The three lowest ³D° levels of Li⁺, with the repulsion screened at κ = 0.6

Two electrons move in continuous space around a fixed nucleus of charge 3. In atomic units,
H = p₁²/2 + p₂²/2 − 3/r₁ − 3/r₂ + exp(−0.6r₁₂)/r₁₂.
The ³D° sector has L = 2, odd parity and antisymmetry in the positions of 1 and 2. It has no s orbitals, so its continuum starts at E∞ = −1.125, the 2p energy of Li²⁺. Enclose its lowest levels E₁ ≤ E₂ ≤ E₃, relative to the binding energies Bₖ = E∞ − Eₖ, taking the bound on E₄ from a homotopy.

Bounds and the final ranges are rounded outwards (lower ends down, upper ends up), but Ritz values along the path to the nearest. Gaps, shortfalls and margins come from the printed numbers, unless stated otherwise.

The start. Dropping exp(−0.6r₁₂)/r₁₂ leaves the hydrogenic H(0), whose lowest ³D° levels are at least −1.6250 (2p3d), −1.4063 (2p4d), −1.3050 (2p5d), −1.2500 (2p6d), −1.2169 (2p7d), −1.1954 (2p8d), −1.1806 (2p9d), −1.1700 (2p10d), −1.1622 (2p11d) and −1.1563 (2p12d).

The homotopy. H(t) = H(0) + t × exp(−0.6r₁₂)/r₁₂ increases with t, so a lower bound on a level holds for all later t. Each step picks a t at which level j is still under the known bound ρ on level j + 1, and bounds level j by Temple's inequality, Eⱼ ≥ ⟨H⟩ − σ²/(ρ − ⟨H⟩), for a function of 170 terms with variance σ². It starts from H(0)'s level 5, and rounds each bound down:
t | known | ⟨H(t)⟩ | σ² | new
1 | E₅ ≥ −1.2169 | −1.24490 | 3.73e-7 | E₄ ≥ −1.245
So the index falls from 5 to 4, and that level's Ritz value at t = 1 is −1.2449.

The lowest Ritz values along the path, in the homotopy's space of 170 terms:
t | E₁ | E₂ | E₃ | E₄
0 | −1.6250 | −1.4063 | −1.3050 | −1.2500
0.25 | −1.6104 | −1.4012 | −1.3026 | −1.2487
0.5 | −1.5970 | −1.3964 | −1.3003 | −1.2474
0.75 | −1.5846 | −1.3918 | −1.2981 | −1.2461
1 | −1.5733 | −1.3875 | −1.2960 | −1.2449

Temple and Lehmann. Take the bound on E₄ as ρ = −1.245. No level lies between E₃ and ρ, so (H − E₃)(H + 1.245) ≥ 0. Any ψ with ⟨H⟩ < −1.245 and variance σ² then gives E₃ ≥ ⟨H⟩ − σ²/(−1.245 − ⟨H⟩). Temple's bound uses the third Rayleigh–Ritz function, and Lehmann's the function that maximizes the right-hand side, among
ψ = [Aw₂P(Ω) + Aw₁P(Ω − 2)] exp(−1.5r₁ − 0.52r₂) + Aw₂P(Ω − 2) exp(−2.2r₁ − 2.2r₂) − (1 ↔ 2),
where wⱼ = xⱼ + iyⱼ, A = w₁z₂ − z₁w₂, and each P(n) is any polynomial of degree n in r₁, r₂, r₁₂ (absent for n < 0). The table gives the Ritz upper bound, that function's variance, the two lower bounds, and the gap from Lehmann to Ritz.
Ω | terms | Ritz | σ² | Temple | Lehmann | gap/B₃ | seconds
1 | 4 | −0.62 | 0.157 | – | – | – | 0.04
2 | 12 | −1.2937 | 6.04e-4 | −1.307 | −1.3038 | 0.059 | 0.1
3 | 28 | −1.29584 | 4.16e-4 | −1.3041 | −1.2986 | 0.016 | 0.3
4 | 55 | −1.29592 | 1.30e-4 | −1.2985 | −1.29618 | 0.0015 | 0.6
5 | 96 | −1.295950 | 2.04e-5 | −1.29636 | −1.296035 | 5.0e-4 | 1
6 | 154 | −1.295953 | 2.35e-6 | −1.296000 | −1.295973 | 1.2e-4 | 3
Up to Ω = 1 the Ritz value exceeds −1.245, so no lower bound is given. Interval arithmetic certifies −1.295973 ≤ E₃ ≤ −1.295953, and the upper bound gives the scale B₃ ≈ 0.1710.

A certificate of 10 terms:
ψ = (1 − 0.285r₂ + 0.0306r₁₂ − 0.00697r₂r₁₂ + 0.00231r₂³ + 0.000175r₂r₁₂²) Aw₂ exp(−1.5r₁ − 0.52r₂) + (0.0491 − 0.0129r₂ + 0.00671r₁₂) Aw₁ exp(−1.5r₁ − 0.52r₂) + (0.594r₁₂) Aw₂ exp(−2.2r₁ − 2.2r₂) − (1 ↔ 2)
has ⟨H⟩ ≈ −1.28879 and σ² ≈ 4.47e-4. Subtracting 4.47e-4/0.04379 gives E₃ ≥ −1.2990, which is 0.018 B₃ short of the upper bound. Refitting without each term in turn, with unrounded coefficients, multiplies the shortfall by 11, 14, 1.3, 1.3, 26, 1.2, 1.2, 1.2, 1.1, 1.2.

Uncertified moments of three trial functions for E₃, where a cusp is the mean logarithmic slope of ψ/A at contact:
function | Ritz, Ω = 2 | Lehmann, Ω = 2 | Ritz, Ω = 6
⟨r₁⟩ = ⟨r₂⟩ | 7.605 | 7.694 | 6.891
⟨r₁₂⟩ | 13.66 | 13.83 | 12.25
⟨1/r₁₂⟩ | 0.09471 | 0.08979 | 0.1093
cusp in r₁ (Kato's value: −1.5) | −1.499 | −1.498 | −1.499

Level 2. The lower bound on E₃, rounded down, now serves as ρ = −1.296, with
ψ = [Aw₂P(Ω) + Aw₁P(Ω − 2)] exp(−1.5r₁ − 0.65r₂) + Aw₂P(Ω − 2) exp(−2.2r₁ − 2.2r₂) − (1 ↔ 2).
Ω | terms | Ritz | σ² | Temple | Lehmann | gap/B₂ | seconds
1 | 4 | −1.385 | 0.00127 | −1.400 | −1.399 | 0.053 | 0.05
2 | 12 | −1.3871 | 0.00120 | −1.401 | −1.3925 | 0.021 | 0.2
3 | 28 | −1.38741 | 3.74e-4 | −1.3916 | −1.38831 | 0.0034 | 0.4
4 | 55 | −1.387499 | 6.26e-5 | −1.38819 | −1.387579 | 3.0e-4 | 0.8
5 | 96 | −1.387509 | 7.60e-6 | −1.387593 | −1.387539 | 1.1e-4 | 2
6 | 154 | −1.3875103 | 7.33e-7 | −1.3875184 | −1.3875147 | 1.7e-5 | 3
So −1.3875147 ≤ E₂ ≤ −1.3875103, and the upper bound gives the scale B₂ ≈ 0.2625.

A certificate of 9 terms:
ψ = (1 − 0.568r₂ + 0.0442r₁₂ + 0.183r₂² − 0.00541r₁₂² − 0.0208r₂³ + 0.00031r₂r₁₂²) Aw₂ exp(−1.5r₁ − 0.65r₂) + (−0.685r₂ − 1.11r₁) Aw₂ exp(−2.2r₁ − 2.2r₂) − (1 ↔ 2)
has ⟨H⟩ ≈ −1.34043 and σ² ≈ 0.00214. Subtracting 0.00214/0.04443 gives E₂ ≥ −1.3886, which is 0.0042 B₂ short of the upper bound. Refitted without each term in turn, the shortfall grows by factors of 1.5, 2.1, 1.2, 3.3, 1.1, 5.0, 1.0, 1.1, 1.2.

What mattered for E₂. With the space at Ω = 5 restricted in one way at a time, the unrounded bounds lie this far from the unrounded Ritz value at Ω = 6, in units of B₂:
restriction | terms | Ritz above | Lehmann below
full space | 96 | 3.8e-6 | 1.1e-4
without exp(−2.2r₁ − 2.2r₂) | 76 | 5.0e-5 | 2.4e-4
no r₁₂ in P | 41 | 0.0018 | 5.4e-4
even powers of r₁₂ in P | 60 | 3.6e-4 | 4.2e-4
P linear in r₁₂ | 68 | 6.1e-5 | 3.5e-4
P quadratic in r₁₂ | 84 | 5.9e-6 | 1.6e-4
only the factor Aw₂ | 76 | 5.0e-6 | 1.1e-4

Level 1. The lower bound on E₂, rounded down, now serves as ρ = −1.388, with
ψ = [Aw₂P(Ω) + Aw₁P(Ω − 2)] exp(−1.5r₁ − 1.1r₂) + Aw₂P(Ω − 2) exp(−2.2r₁ − 2.2r₂) − (1 ↔ 2).
Ω | terms | Ritz | σ² | Temple | Lehmann | gap/B₁ | seconds
0 | 1 | −1.54 | 0.0201 | −1.68 | −1.68 | 0.31 | 0.05
1 | 4 | −1.57217 | 0.00163 | −1.5811 | −1.5787 | 0.015 | 0.06
2 | 12 | −1.57324 | 1.12e-4 | −1.57385 | −1.57368 | 9.8e-4 | 0.3
3 | 28 | −1.5732705 | 1.385e-5 | −1.573346 | −1.573324 | 1.2e-4 | 0.6
4 | 55 | −1.5732725 | 1.54e-6 | −1.5732809 | −1.5732787 | 1.4e-5 | 1
5 | 96 | −1.57327269 | 1.635e-7 | −1.57327358 | −1.57327334 | 1.4e-6 | 2
So −1.57327334 ≤ E₁ ≤ −1.57327269, and the upper bound gives the scale B₁ ≈ 0.4483.

A certificate of 8 terms:
ψ = (1 + 0.14r₂ + 0.24r₁₂ + 0.061r₂² − 0.023r₁r₂ + 0.022r₁r₁₂ − 0.038r₁₂² + 0.002r₁₂³) Aw₂ exp(−1.5r₁ − 1.1r₂) − (1 ↔ 2)
has ⟨H⟩ ≈ −1.573259 and σ² ≈ 3.83e-5. Subtracting 3.83e-5/0.185259 gives E₁ ≥ −1.57347, which is 4.4e-4 B₁ short of the upper bound. Refitted without each term in turn, the shortfall grows by factors of 110, 3.5, 19, 9.8, 3.6, 3.7, 6.3, 2.4.

Where the slack in E₁ is. By quadrature, each range of the larger distance holds these shares of the Ritz function's probability and variance:
max(r₁, r₂) | probability at Ω = 4 | σ² at Ω = 2 | σ² at Ω = 4
below 0.7 | < 0.1% | 1.8% | 0.3%
0.7 to 2 | 4.5% | 45.1% | 45.2%
2 to 4 | 51.3% | 38.3% | 42.0%
4 to 10 | 44.1% | 14.5% | 12.0%
above 10 | 0.1% | 0.3% | 0.5%

What the starting level buys:
start at t = 0 | steps in t | E₄ ≥ | margin over E₃'s upper bound, in B₃
E₄ ≥ −1.25 | none | −1.25 | 0.27
E₅ ≥ −1.2169 | 1 | −1.245 | 0.30
E₆ ≥ −1.1954 | 1, 1 | −1.245 | 0.30
E₇ ≥ −1.1806 | 1, 1, 1 | −1.245 | 0.30
E₈ ≥ −1.17 | 1, 1, 1, 1 | −1.245 | 0.30
E₉ ≥ −1.1622 | 1, 1, 1, 1, 1 | −1.245 | 0.30
E₁₀ ≥ −1.1563 | 1, 1, 1, 1, 1, 1 | −1.245 | 0.30

What follows. One unit of energy is about 27.211 eV, and the approximate values come from the lower ends. The last 2 columns show how far each lower bound falls short of the best upper one, divided by that level's scale.
k | Bₖ | ≈ Bₖ in eV | H(0) | Lehmann
1 | 0.44827269 to 0.44827334 | 12.2 | 0.12 | 1.4e-6
2 | 0.2625103 to 0.2625147 | 7.14 | 0.072 | 1.7e-5
3 | 0.170953 to 0.170973 | 4.65 | 0.053 | 1.2e-4
The fourth ³D° level is bound by at most 0.12.